Bose–Bose mixture on the honeycomb lattice at filling 1 + 1

Each site of the infinite honeycomb lattice holds any number of bosons a and b, with n = n_a + n_b. A site has 3 neighbours.
H = −Σ_⟨ij⟩ K_ij + Σ u_i, with K_ij = a_i†a_j + b_i†b_j + h.c. and u = 10n_a(n_a − 1) + 20n_b(n_b − 1) + 10n_a n_b.
Bound e, the lowest energy per site at mean density ⟨n_a⟩ = 1 and ⟨n_b⟩ = 1.

Bounds and percentage ranges are rounded outwards (lower ends down, upper ends up), and the tail's coefficients down. Gaps and other percentages come from the printed numbers.

Anderson's bound writes H as a sum of overlapping cluster Hamiltonians h, each at least its lowest level. A chemical potential handles the density: replacing u by v = u − 11.4n_a − 12.5n_b shifts e by −23.9. Each h conserves N = Σ n, so small N can be diagonalized (levels at or near the minimum are rounded down, to certified floors). For the tail of large N, h is bounded by a sum of one-site floors, since ±K_ij ≤ n_i + n_j, and minimizing over the composition gives u ≥ (35/4)n² − 10n_a − 20n_b. Of the coefficients of n_a and n_b, the lower is used for n.
A bond has h = −K₁₂ + (1/3)(v₁ + v₂). On |ab, ab⟩, |a², b²⟩, |ab², a⟩, |a²b, b⟩, |a²b², 0⟩ (symmetrized) it is [−139/15, 0, −2, −2, 0; 0, 61/15, −√2, −√2, 0; −2, −√2, 61/15, 0, −√2; −2, −√2, 0, −2.6, −√2; 0, 0, −√2, −√2, 17.4]. For N = 0…6 the lowest levels, with their (N_a, N_b), are 0, −5.167 (0, 1), −8.903 (1, 1), −10.109 (1, 2), −10.1178 (2, 2), −5.569 (3, 2), 1.336 (4, 2). For whole n the floor is (35/12)n² − (71/6)n ≥ 8.6n − 526/15 on each end, so h ≥ 8.6N − 1052/15, which is at least −9.9334 from N = 7 on. So e ≥ 23.9 + 3/2 × (−10.1178) ≥ 8.723.

For the star of bonds around a site, let h be 0.74u − 14.29n_a − 18.13n_b at the centre, plus the mean of 0.26u − 4.72n_a − 2.82n_b − 1.5K over its 3 neighbours. For N = 0…11 the lowest levels, with their (N_a, N_b), are 0, −18.174 (0, 1), −25.233 (1, 1), −27.061 (2, 1), −28.731 (3, 1), −30.219 (4, 1), −30.473 (5, 1), −30.5559 (4, 3), −30.5564 (4, 4), −29.968 (5, 4), −29.085 (6, 4), −27.885 (7, 4), and none is below −25.745 from there to N = 19. For whole n the floor is 6.475n² − 34.43n ≥ 5n − 60.015 on the centre and (91/120)n² − (238/75)n ≥ 5n − 21.909 on each of 3 tips, so h ≥ 5N − 125.742, which is at least −25.742 from N = 20 on. The stars add up to H with u replaced by u − 19.01n_a − 20.95n_b, so e ≥ 39.96 − 30.5564 ≥ 9.403.

Trial states bound e from above. The best Gutzwiller product of one-site states that was found has n = 2. On-site energy 10 and hopping 0 give, allowing 0.001 for rounding errors, e ≤ 10.001. Products of clusters of 2 sites, holding 1/3 of the bonds, give 9.852. Those of 3 sites, holding 4/9 of the bonds, give 9.801. A pair gas starts from n = 2 everywhere, with energy 10. Exciting a bond to the normalized first-order correction to its two sites costs Δ = 24, with matrix element τ = 1.2√5. Let ψ be the square root of a distribution that excites disjoint bonds with weight y² each, y = 0.11. As ψ ≥ 0 and no off-diagonal element of H is positive, other hops can be dropped, and a bond that is excited with probability w adds at most w(Δ − 2τ/y). The monomer–dimer recursion gives w ≥ 0.01141. With 3/2 bonds per site that adds at most −0.424, so e ≤ 9.576.

In the table, a cluster's bonds first have equal weights within a class, each with its share of its ends. Then each u, n_a, n_b and bond gets its own weight. The chemical potential is optimized for every entry. Sectors up to the listed N are certified one by one, on symmetric states, which hold the lowest level by Perron–Frobenius. An asterisk means that the tail's floor is reached, so a higher N could do better. Gaps from the reweighted bounds to 9.576 are relative to T = 0.835, the size of the retained hopping energy in the pair gas.
clusters | sites | N ≤ | states in the largest sector | e ≥ (equal) | e ≥ (reweighted) | gap | seconds
bonds | 2 | 18 | 50 | 8.723 | 8.723 | 102% | 0.4
pairs of adjacent bonds | 3 | 17 | 1250 | 9.103 | 9.211 | 44% | 7
stars | 4 | 18 | 8522 | 9.300* | 9.403* | 21% | 21

For the stars, leaving the weights of n or of u unoptimized gives 9.314 or 9.304. With all weights free, also making equivalent sites agree on every P(n) up to n = 5 gives 9.422. Thus 9.422 ≤ e ≤ 9.576, and the Gutzwiller bound is too high by 50% to 70% of T.

With the hopping scaled by s, using reweighted bonds:
s | e ≥ | Gutzwiller e ≤
1/4 | 9.915 | 10.001
1/2 | 9.667 | 10.001
3/4 | 9.265 | 10.001
5/4 | 8.058 | 9.978
3/2 | 7.288 | 9.788
2 | 5.487 | 9.066
As e is concave in s, the true hopping energy at s = 1 is at least (5.487 − 9.576)/1 = −4.089 and at most (9.576 − 9.915)/0.75 = −0.452.